Lower bounds from spin-reflection positivity for a 12-site piece of the triangular lattice in the attractive Hubbard model

The sites, with one orbital each, lie on a triangular grid:

       1
 2   3   4   5   6
   7   8       9  10  11
                12

The 18 nearest-neighbour bonds are 2–3–4–5–6, 7–8, 9–10–11, 1–3, 1–4, 2–7, 3–7, 3–8, 4–8, 5–9, 6–9, 6–10, 9–12 and 10–12. The Hamiltonian is H = −t Σ hᵢⱼ + U Σ nᵢ↑nᵢ↓, where hᵢⱼ = Σσ (c†ᵢσ cⱼσ + h.c.) hops along a bond. Here t = 1 and U = −4, so energies are in units of t.

E(N) is the lowest energy of this finite lattice model with N electrons. We certify E(4) and its even neighbours.

Bounds are rounded outwards (lower ones down, upper ones up), unless marked ≈. Differences and percentages come from the printed numbers.

Every multiplet of 4 electrons has a state with two of each spin. Its amplitudes form a 66×66 matrix W, indexed by the up and down occupations a and b. H acts as L(W) = TW + WT + D∘W, where T is the one-body operator for two spinless fermions, ∘ multiplies entries and D(a, b) = −4a·b. So D is minus a Gram matrix.

Replacing a Hermitian W by |W| can't raise that term and changes no other, so some lowest state has W₀ ⪰ 0 (Lieb). If W ≻ 0 and L(W) ⪰ eW, then E(4) tr(W₀W) = tr(W₀L(W)) ≥ e tr(W₀W). This matrix form of Barta's bound needs only 66×66 factorizations for 4,356 amplitudes. The one-electron levels are −3.335, −2.977, −1.276, −0.697, −0.204, −0.107, 0.539, 1.109, 1.387, 1.666, 1.782 and 2.111. W = 1 has L(W) = 2T − 8, so the lowest two give e ≈ 2×(−6.312) − 8 = −20.624. The best determinant found gives −14.40112 and a converged Lanczos vector −15.20897. Errors below are measured from the latter, as shares of the correlation energy between the two, 0.80785.

The matrix exp(−βT) is a number-projected BCS state, and multiplying its entries by exp(−gD), a Gutzwiller factor, keeps it positive. With tr W² = 1 and δ = 10⁻⁷ added to the diagonal, the largest e and the Rayleigh quotient bracket E(4) (a dash is below −100):

β | g = 0 | g = 0.05 | g = 0.1 | g = 0.2 | g = 0.3
0.3 | [−16.4, −13.0] | [−16.8, −12.5] | [−17.2, −12.0] | [−17.9, −10.9] | [−18.6, −10.0]
0.5 | [−27, −14.2] | [−15.81, −14.0] | [−16.06, −13.7] | [−16.9, −12.5] | [−17.7, −11.3]
0.7 | [−71, −14.49] | [−22.3, −14.67] | [−15.64, −14.58] | [−16.3, −13.7] | [−17.1, −12.4]
1.5 | [–, −14.36] | [−38, −14.81] | [−21.5, −15.09] | [−16.4, −14.91] | [−16.5, −13.8]
3 | [–, −14.27] | [−47, −14.73] | [−32, −15.03] | [−25.0, −14.95] | [−23.2, −13.9]
10 | [–, −14.26] | [−74, −14.73] | [−55, −15.03] | [−42, −14.95] | [−37, −13.9]

The best lower bound here, at β = 0.7 and g = 0.1, errs by 53%, and the best upper bound, at β = 1.5 and g = 0.1, by 15%. The latter state's own lower bound is worse than that of W = 1. Lanczos vectors grown from W = 1 needn't be positive, so δ is tuned for their lower bounds.

steps | least eigenvalue of W | δ | E(4) ≥ | error | E(4) ≤ | error
4 | −0.02 | 0.1 | −15.99 | 97% | −14.328 | 109%
8 | −0.008 | 0.1 | −16.21 | 124% | −15.2010 | 0.99%
12 | −9×10⁻⁵ | 0.003 | −15.73 | 64% | −15.20890 | 0.0087%
16 | 8×10⁻⁶ | 0.001 | −15.37 | 20% | −15.20896 | 0.0012%

After 51 Lanczos steps, W's eigenvalues begin 0.929, 0.176, 0.153, 0.151 and 0.138. With δ = 10⁻⁹ it proves −15.20898 ≤ E(4) ≤ −15.20897, in 0.03 s. Other sectors go the same way.

N | size of W | free electrons | E(N) ≥ | E(N) ≤ | E(N) − E(N − 2)
2 | 12 | −6.670 | −7.8035 | −7.8034 | –
4 | 66 | −12.624 | −15.2090 | −15.2089 | [−7.4056, −7.4054]
6 | 220 | −15.176 | −20.2971 | −20.2970 | [−5.0882, −5.0880]
8 | 495 | −16.570 | −24.8416 | −24.8415 | [−4.5446, −4.5444]

So at N = 4 the next pair costs 2.3172 to 2.3176 more than the last, against 3.402 for free electrons.